The Hartree–Fock weight in HSN, from energy moments

HSN lies in the yz plane, with z pointing from S to N and H on the +y side. It has S–H = 1.44 Å, S–N = 1.51 Å and ∠HSN = 111°. Ĥ is the Coulomb Hamiltonian of 8 electrons (16 more are frozen) in 8 orbitals: 8a′² 9a′² 2a″² 10a′² of Hartree–Fock (RHF) in cc-pVDZ, and the span of their 4 most occupied MP2 natural virtuals. Its rounded integrals define a finite-basis problem, not the continuum one. Energies are in mEh, with totals counted from E(RHF) = −452.445 Eh. The Fock levels are 8a′ −600 (44% on S), 9a′ −525 (64% on N), 2a″ −481 (75% on S), 10a′ −381 (65% on N), 3a″ 122 (73% on N), 11a′ 350 (51% on S), 12a′ 552 (54% on S) and 13a′ 874. Percentages are uncertified weights of orbitals on atoms and, below, of vectors in excitations i → a of the RHF determinant (only the largest are listed).

ψ is the lowest of 924 ¹A′ states (in Cs), with energy E₀. Bound w = |⟨Φ|ψ⟩|², for the RHF determinant Φ, from its Lanczos coefficients a_k (diagonal) and b_k, which encode its energy moments, and a sharp floor under the second level. Bounds are rounded outwards. Widths are taken from the printed bounds; other table entries, intermediate steps and diagnostics use unrounded values.

As exceptions, (V/D)², the share of the variance and the share of the slack come from the printed numbers.

The second ¹A′ level (81% 10a′² → 3a″²), rounded down, is β = 159. A verified Cholesky factorization of Ĥ − β plus a rank-one term proves that only ψ lies below it (this step needs the whole matrix, and is not timed below). So w is Φ's whole weight below 159. These are the heaviest excitations in ψ, each with the norm V and mean energy D of its part of ĤΦ, and the first-order weight (V/D)² (all uncertified):
excitation | coupling V | energy D | (V/D)² | weight in ψ
2a″² → 3a″² | 113 | 731 | 0.024 | 0.017
2a″ → 3a″ | 0 | – | 0 | 0.010
9a′ 2a″ → 3a″ 12a′ | 147 | 1178 | 0.016 | 0.0079
2a″ 10a′ → 3a″ 11a′ | 71 | 804 | 0.0078 | 0.0057
10a′² → 11a′² | 69 | 1028 | 0.0045 | 0.0050

Their V² make up 31% of the variance, b₁² = 379.66². With a₁ = 0, Cantelli's inequality gives w ≥ 159²/(159² + 379.66²) ≈ 0.149. Next, a₂ = 1781.23, so the Ritz values are 890.615 ∓ √(890.615² + 379.66²) = −77.55 and 1858.78. As E₀ is below the first, averaging (Ĥ − 1858.78)² in Φ gives w ≤ (379.66² + 1858.78²)/1936.33² ≈ 0.960 (Gauss). For the other side, the pivots of the Lanczos matrix minus β start from d₁ = −159, with d₂ = 1781.23 − 159 + 379.66²/159 = 2528.8. Closing the chain with a* = β + b₂²/d₂ = 159 + 759.84²/2528.8 = 387.3 makes β an eigenvalue, with the levels −161.7, 159 and 2171.3 (Gauss–Radau) and the lowest eigenvector (1, −0.4259, 0.5895). No spectrum with these moments has less weight below β (Chebyshev–Markov–Stieltjes), so w ≥ 1/(1 + 0.4259² + 0.5895²) ≈ 0.654.

Repeating this for 10 steps (6 ms to find a_k and b_k), the lowest levels also enclose E₀ (Lehmann, Ritz). The last column uses the uncertified w = 0.91308:
k | a_k | b_k | d_k | a* | E₀ ≥ | E₀ ≤ | w ≥ | w ≤ | width/(1 − w)
1 | 0 | 380 | −159 | −748 | −906.6 | 0 | 0.149 | 1 | 9.8
2 | 1781 | 760 | 2529 | 387 | −161.8 | −77.5 | 0.654 | 0.960 | 3.5
3 | 2460 | 1282 | 2073 | 952 | −108.9 | −87.7 | 0.837 | 0.946 | 1.3
4 | 2395 | 1378 | 1443 | 1476 | −100.6 | −91.9 | 0.879 | 0.935 | 0.64
5 | 3273 | 1569 | 1797 | 1530 | −97.6 | −93.8 | 0.898 | 0.927 | 0.33
6 | 2953 | 1479 | 1423 | 1696 | −96.6 | −94.9 | 0.905 | 0.921 | 0.18
7 | 3115 | 1272 | 1420 | 1300 | −96.14 | −95.47 | 0.9092 | 0.9164 | 0.083
8 | 2852 | 1443 | 1553 | 1500 | −95.95 | −95.66 | 0.9112 | 0.9147 | 0.040
9 | 2745 | 1201 | 1246 | 1316 | −95.88 | −95.76 | 0.9120 | 0.9137 | 0.020
10 | 3083 | 1372 | 1767 | 1223 | −95.836 | −95.791 | 0.91260 | 0.91328 | 0.0078

At k = 3, 70% of the slack is in the lower bound, whose spectrum puts 0.12 at 159. The true second level has 0.00018, and the heaviest excited levels have 0.026 at 222 (60% 2a″ → 3a″), 0.0026 at 516 (47% 2a″² → 3a″²) and 0.0030 at 761 (18% 10a′² → 11a′²), uncertified. Lowering β to 32 or −45 would leave w ≥ 0.633 or 0.186. Knowing E₀ = −95.81 would give Eckart's w ≥ 159/254.81 ≈ 0.62, and Gordon's w ≤ 1/(1 + (95.81/379.66)²) ≈ 0.941, and then [0.874, 0.927] at k = 2, [0.900, 0.919] at k = 3 and [0.9080, 0.9158] at k = 4.

Varying S–N, with new orbitals each time:
S–N | b₁ | a₂ | b₂ | β | w ≥ (Cantelli) | w at k = 2 | w later | heaviest excitation
1.30 Å | 395 | 2020 | 807 | 291 | 0.351 | [0.806, 0.966] | [0.9372, 0.9412] at k = 6 | 1.4% 2a″² → 3a″²
1.51 Å | 380 | 1781 | 760 | 159 | 0.149 | [0.654, 0.960] | [0.9112, 0.9147] at k = 8 | 1.7% 2a″² → 3a″²
1.80 Å | 351 | 1562 | 707 | 147 | 0.149 | [0.635, 0.957] | [0.8966, 0.9007] at k = 8 | 1.8% 2a″ → 3a″
2.00 Å | 334 | 1443 | 686 | 105 | 0.089 | [0.539, 0.954] | [0.9054, 0.9079] at k = 9 | 1.1% 2a″ → 3a″
2.40 Å | 320 | 1291 | 697 | −4 | none | [0.128, 0.948] | [0.8745, 0.8780] at k = 10 | 7.8% 10a′² → 11a′²

So w falls at each step up to 1.80 Å.